The saturation field of the spin-½ Heisenberg two-leg ladder with ring exchange

Each cell n ∈ ℤ has spins aₙ and bₙ of length ½ (ħ = 1), and

H = H₀ − h Sᶻ_total, with H₀ = Σₙ [aₙ·aₙ₊₁ + bₙ·bₙ₊₁ + 2 aₙ·bₙ − 0.2 R(aₙ, bₙ, bₙ₊₁, aₙ₊₁)],

where R is the cyclic permutation of four spins plus its inverse. Bracket h_sat, the least h at which the polarized state is a ground state.

Bounds and percentage ranges are rounded outwards (lower ends down, upper ends up), sometimes with a tiny safety margin. Excesses come from the printed numbers.

The polarized state has ⟨H₀⟩ = 2 × 1/4 + 2 × 1/4 − 0.2 × 2 = 0.6 per cell. A magnon (one spin lowered by a step) of momentum k costs an eigenvalue of h + T, where the Hermitian matrix T has

T_aa = −1.2 + 0.6 cos k, T_bb = −1.2 + 0.6 cos k, T_ab = 0.6.

With u = cos k, det(h + T) = (h + 0.6u − 1.8)(h + 0.6u − 0.6). This is h(h − 1.2) at k = 0 and (h − 2.4)(h − 1.2) at k = π. Over all k, the largest root in h occurs at k = π. Below it a magnon lowers the energy, so h_sat ≥ h₁ = 2.4, where det(h + T) = 0.36(u + 1)(u + 3).

N magnons that change H₀ by E prove h_sat ≥ −E/N. On Bloch sums of the magnon pairs a₁b₁, a₁a₂, a₁b₂ and b₁a₂ with momentum 0, H₀ changes by [[−1.2, −0.4, 1, 1], [−0.4, −1.8, 0.8, 0.8], [1, 0.8, −2.8, −0.4], [1, 0.8, −0.4, −2.8]], with lowest level at most −4.4637, so h_sat ≥ 2.2318, not yet above h₁. Each row below limits the span from the first magnon to the last, in sites ordered a₁, b₁, a₂, …, which cramps the larger N.

N | greatest span | states | momentum | mean span | h_sat ≥ | above h₁?
2 | 48 | 96 | 0 | 2.5 | 2.5536 | yes
3 | 24 | 552 | π | 5.9 | 2.5559 | yes
4 | 16 | 1120 | 0 | 8.4 | 2.5727 | yes
5 | 12 | 990 | π | 9.1 | 2.5470 | yes
6 | 12 | 1584 | 0 | 10.1 | 2.5103 | yes

The four magnons favour b₁a₂b₃a₄ (3.2%), a₁b₂a₃b₄ (3.2%) and a₁b₂b₃a₄ (1.9%), with the rest spread over other configurations. A matrix-product state of bond dimension 16 has ⟨H₀⟩ ≤ −1.99594 and ⟨Sᶻ⟩ ≥ −0.00001 per cell, which gives h_sat ≥ (0.6 + 1.99594)/(1 + 0.00001) ≥ 2.5959.

From above, H is the sum of the translates of

K = a₁·a₂ + b₁·b₂ + a₁·b₁ + a₂·b₂ − (1/5) R(a₁, b₁, b₂, a₂) − h[(1/2) (aᶻ₁ + aᶻ₂ + bᶻ₁ + bᶻ₂)],

whose polarized state lies below all its states with 1, 2, 3 and 4 magnons beyond h ≈ 2.400, 3.00000, 0.800 and 0.000, so h_sat ≤ 3.00001. Longer runs of sites, and added terms that cancel between translates, give these upper bounds:

best cluster tried of each length | equal shares | best terms added | excess over 2.5959 | time
a₁…b₂ | 3.00001 | 3.00001 | 16% | 0.04 s
a₁…a₃ | 3.428 | 2.760 | 6.3% | 0.06 s
a₁…b₃ | 2.858 | 2.692 | 3.7% | 0.07 s
a₁…a₄ | 3.110 | 2.644 | 1.9% | 0.1 s
a₁…b₄ | 2.779 | 2.639 | 1.7% | 0.3 s
a₁…a₅ | 2.971 | 2.634 | 1.5% | 3 s

So 2.5959 ≤ h_sat ≤ 2.634, which exceeds h₁ by 8.1 to 9.8%. The lower bound comes from the matrix-product state, and the upper from the row a₁…a₅, by separate certificates that are not printed.

With coupling g on R(aₙ, bₙ, bₙ₊₁, aₙ₊₁), and 2, 3 and 4 magnons kept within spans of only 32, 16 and 10 sites, which can understate or hide their binding:

g | h₁ | reached at | from 2 to 4 magnons | best upper bound on a₁…b₄
−0.1 | 3.2 | k = π | not needed | 3.2001
−0.3 | 1.6 | k = π | 2.3026 (N = 4) | 2.5470
−0.4 | 0.8 | k = π | 2.1094 (N = 4) | 2.4898